Adding strictly correlated electrons to 7 sites of a triangular lattice

A finite lattice model has any number of electrons, at most one per site. Along two unit vectors at 60°, the sites are A (2,0), B (1,1), C (2,1), D (0,2), E (1,2), F (2,2), G (1,3):

    A
   B C
  D E F
     G

The Coulomb pair energy 120/r is rounded to w = 120, 69, 60, 45 at squared distances r² = 1, 3, 4, 7. For 0 ≤ x ≤ 0.8 the mean occupations are ρ = A x, B 0.1 + x, C 0.6, D 0.2 + x, E 0.7, F 0.9, G 0.9. A plan is a mixture of configurations (lists of occupied sites) with these means, and V(x) is the least mean repulsion of any plan.

The pair energies are
    B   C   D   E   F   G
A 120 120  60  69  60  45
B     120 120 120  69  60
C          69 120 120  69
D             120  60  69
E                 120 120
F                     120

Lower bounds. For a potential u on the sites, let c be the least of repulsion minus summed u over the 128 configurations. Averaging over a plan gives V(x) ≥ c + Σ u_i ρ_i(x), a line of slope u_A + u_B + u_D. Each u below is optimal at the stated x, and a configuration that attains c is in brackets.
1. At x = 0, u = (174, 249, 309, 198, 360, 360, 309) has c = 534 − 1203 = −669 (AEFG) and Σuρ = 1104 + 621x, so V ≥ 435 + 621x.
2. At x = 0.8, u = (405, 531, 540, 429, 591, 480, 429) has c = 1281 − 2814 = −1533 (ABCDFG) and Σuρ = 1694.7 + 1365x, so V ≥ 161.7 + 1365x.
3. Lines 1 and 2 cross at x ≈ 0.37, where u = (285, 369, 429, 318, 480, 429, 378) has c = 792 − 1839 = −1047 (ACDFG) and Σuρ = 1420.2 + 972x, so V ≥ 373.2 + 972x.
4. Lines 1 and 3 cross at x ≈ 0.18, where u = (225, 300, 360, 249, 411, 360, 309) has c = 534 − 1305 = −771 (AEFG) and Σuρ = 1185.6 + 774x, so V ≥ 414.6 + 774x.
5. Lines 2 and 3 cross at x ≈ 0.54, where u = (363, 483, 498, 423, 585, 480, 423) has c = 903 − 2334 = −1431 (ABEFG) and Σuρ = 1653.9 + 1269x, so V ≥ 222.9 + 1269x.
6. Lines 1 and 4 cross at x ≈ 0.13, where u = (174, 249, 309, 249, 411, 360, 309) has c = 534 − 1254 = −720 (AEFG) and Σuρ = 1149.9 + 672x, so V ≥ 429.9 + 672x.
7. Lines 3 and 4 cross at x ≈ 0.21, where u = (285, 360, 420, 309, 471, 420, 369) has c = 792 − 1803 = −1011 (ACDFG) and Σuρ = 1389.6 + 954x, so V ≥ 378.6 + 954x.
8. Lines 3 and 5 cross at x ≈ 0.51, where u = (312, 432, 447, 372, 534, 429, 372) has c = 903 − 2079 = −1176 (ABEFG) and Σuρ = 1480.5 + 1116x, so V ≥ 304.5 + 1116x.
9. Lines 2 and 5 cross at x ≈ 0.64, where u = (369, 489, 498, 429, 585, 480, 423) has c = 1332 − 2775 = −1443 (ABDEFG) and Σuρ = 1655.7 + 1287x, so V ≥ 212.7 + 1287x.
10. Lines 3 and 8 cross at x ≈ 0.48, where u = (309, 393, 444, 333, 495, 429, 369) has c = 903 − 1995 = −1092 (ABEFG) and Σuρ = 1437 + 1035x, so V ≥ 345 + 1035x.
11. Lines 5 and 9 cross at x ≈ 0.57, where u = (363, 489, 498, 429, 591, 480, 429) has c = 1332 − 2781 = −1449 (ABDEFG) and Σuρ = 1665.3 + 1281x, so V ≥ 216.3 + 1281x.
12. Lines 2 and 9 cross at x ≈ 0.65, where u = (405, 525, 534, 429, 585, 480, 423) has c = 1281 − 2796 = −1515 (ABCDFG) and Σuρ = 1680.9 + 1359x, so V ≥ 165.9 + 1359x.
13. Lines 3 and 10 cross at x ≈ 0.45, where u = (294, 378, 429, 318, 480, 429, 369) has c = 903 − 1950 = −1047 (ABEFG) and Σuρ = 1413 + 990x, so V ≥ 366 + 990x.

Upper bounds. At both ends, and wherever the highest line changes, a plan attains it:
x = 0: 0.3 EFG + 0.2 CDFG + 0.2 CEFG + 0.1 BFG + 0.1 CEF + 0.1 CEG costs 0.3·360 + 0.2·507 + 0.2·669 + 0.1·249 + 0.1·360 + 0.1·309 = 435.
Lines 1 and 6, x = 5.1/51 = 0.1: 0.3 CDFG + 0.2 BEFG + 0.1 AEFG + 0.1 CEF + 0.1 CEFG + 0.1 CEG + 0.1 EFG costs 0.3·507 + 0.2·609 + 0.1·534 + 0.1·360 + 0.1·669 + 0.1·309 + 0.1·360 = 497.1.
Lines 6 and 4, x = 15.3/102 = 0.15: 0.3 CDFG + 0.25 BEFG + 0.15 AEFG + 0.1 CEFG + 0.1 CEG + 0.05 CDEF + 0.05 CEF costs 0.3·507 + 0.25·609 + 0.15·534 + 0.1·669 + 0.1·309 + 0.05·609 + 0.05·360 = 530.7.
Lines 4 and 7, x = 36/180 = 0.2: 0.3 CDFG + 0.2 AEFG + 0.2 BEFG + 0.1 BCEG + 0.1 CDEF + 0.1 CEFG costs 0.3·507 + 0.2·534 + 0.2·609 + 0.1·609 + 0.1·609 + 0.1·669 = 569.4.
Lines 7 and 3, x = 5.4/18 = 0.3: 0.3 BEFG + 0.2 ACDFG + 0.1 ADEFG + 0.1 BCEG + 0.1 CDEF + 0.1 CDFG + 0.1 CEFG costs 0.3·609 + 0.2·792 + 0.1·843 + 0.1·609 + 0.1·609 + 0.1·507 + 0.1·669 = 664.8.
Lines 3 and 13, x = 7.2/18 = 0.4: 0.2 ACDFG + 0.2 ADEFG + 0.2 BEFG + 0.1 BCDFG + 0.1 BCEFG + 0.1 BCEG + 0.1 CDEF costs 0.2·792 + 0.2·843 + 0.2·609 + 0.1·876 + 0.1·1038 + 0.1·609 + 0.1·609 = 762.
Lines 13 and 10, x = 21/45 = 7/15: 11/30 ADEFG + 7/30 BCDFG + 0.1 BCEF + 0.1 BCEFG + 0.1 BCEG + 1/15 ACDFG + 1/30 ABEFG costs (11/30)·843 + (7/30)·876 + 0.1·669 + 0.1·1038 + 0.1·609 + (1/15)·792 + (1/30)·903 = 828.
Lines 10 and 8, x = 40.5/81 = 0.5: 0.3 ADEFG + 0.3 BCDFG + 0.1 ABEFG + 0.1 ACDEF + 0.1 BCEFG + 0.1 BCEG costs 0.3·843 + 0.3·876 + 0.1·903 + 0.1·918 + 0.1·1038 + 0.1·609 = 862.5.
Lines 8 and 5, x = 81.6/153 = 8/15: 0.3 BCDFG + 7/30 ADEFG + 1/6 ABEFG + 0.1 ACDEG + 0.1 BCEFG + 1/15 BCDEF + 1/30 ACDEF costs 0.3·876 + (7/30)·843 + (1/6)·903 + 0.1·861 + 0.1·1038 + (1/15)·1038 + (1/30)·918 = 899.7.
Lines 5 and 11, x = 6.6/12 = 0.55: 0.3 BCDFG + 0.2 ABEFG + 0.2 ADEFG + 0.1 ACDEG + 0.1 BCDEF + 0.05 ACDEFG + 0.05 BCEFG costs 0.3·876 + 0.2·903 + 0.2·843 + 0.1·861 + 0.1·1038 + 0.05·1341 + 0.05·1038 = 920.85.
Lines 11 and 9, x = 3.6/6 = 0.6: 0.3 BCDFG + 0.2 ABEFG + 0.1 ABDEFG + 0.1 ACDEFG + 0.1 ACDEG + 0.1 ADEFG + 0.1 BCDEF costs 0.3·876 + 0.2·903 + 0.1·1332 + 0.1·1341 + 0.1·861 + 0.1·843 + 0.1·1038 = 984.9.
Lines 9 and 12, x = 46.8/72 = 0.65: 0.3 BCDFG + 0.25 ABDEFG + 0.15 ABEFG + 0.1 ACDEFG + 0.1 ACDEG + 0.05 ACDEF + 0.05 BCDEF costs 0.3·876 + 0.25·1332 + 0.15·903 + 0.1·1341 + 0.1·861 + 0.05·918 + 0.05·1038 = 1049.25.
Lines 12 and 2, x = 4.2/6 = 0.7: 0.3 ABDEFG + 0.2 BCDFG + 0.1 ABCDFG + 0.1 ABEFG + 0.1 ACDEFG + 0.1 ACDEG + 0.1 BCDEF costs 0.3·1332 + 0.2·876 + 0.1·1281 + 0.1·903 + 0.1·1341 + 0.1·861 + 0.1·1038 = 1117.2.
x = 0.8: 0.4 ABDEFG + 0.3 ABCDFG + 0.1 ACDEFG + 0.1 BCDEF + 0.1 BCDEG costs 0.4·1332 + 0.3·1281 + 0.1·1341 + 0.1·1038 + 0.1·987 = 1253.7.
Mixing neighbouring plans attains it in between, so V is exact throughout. Its greatest sag below its end-to-end chord is 84.58, and relative to that the largest gap was 79% with 2 lines, 11% with 3 or 4, 4.9% with 5 to 7, 2.2% with 8 or 9 and 1.0% with 10 to 12.

At a kink two potentials are optimal, so their difference stops a combination of counts n from fluctuating:
x | slope | in every optimal plan
0.1 | 621 → 672 | n(DE) = 1
0.15 | 672 → 774 | n(ABC) = 1
0.2 | 774 → 954 | n(ABCDEFG) = 4
0.3 | 954 → 972 | n(BCDEFG) = 4
0.4 | 972 → 990 | n(AB) − n(G) = 0
7/15 | 990 → 1035 | n(ABCDE) = 3
0.5 | 1035 → 1116 | 13n(BDE) + n(ACG) = 28
8/15 | 1116 → 1269 | n(ABCDEFG) = 5
0.55 | 1269 → 1281 | n(BDEG) = 3
0.6 | 1281 → 1287 | n(A) − n(EG) = −1
0.65 | 1287 → 1359 | n(ABC) = 2
0.7 | 1359 → 1365 | n(BCEG) = 3
For any bias b between 774 and 954, V(x) − bx is least at x = 0.2. Of the slope's overall rise of 744, the kinks where the total number is sharp carry 180 at x = 0.2 (four electrons) and 153 at x = 8/15 (five electrons).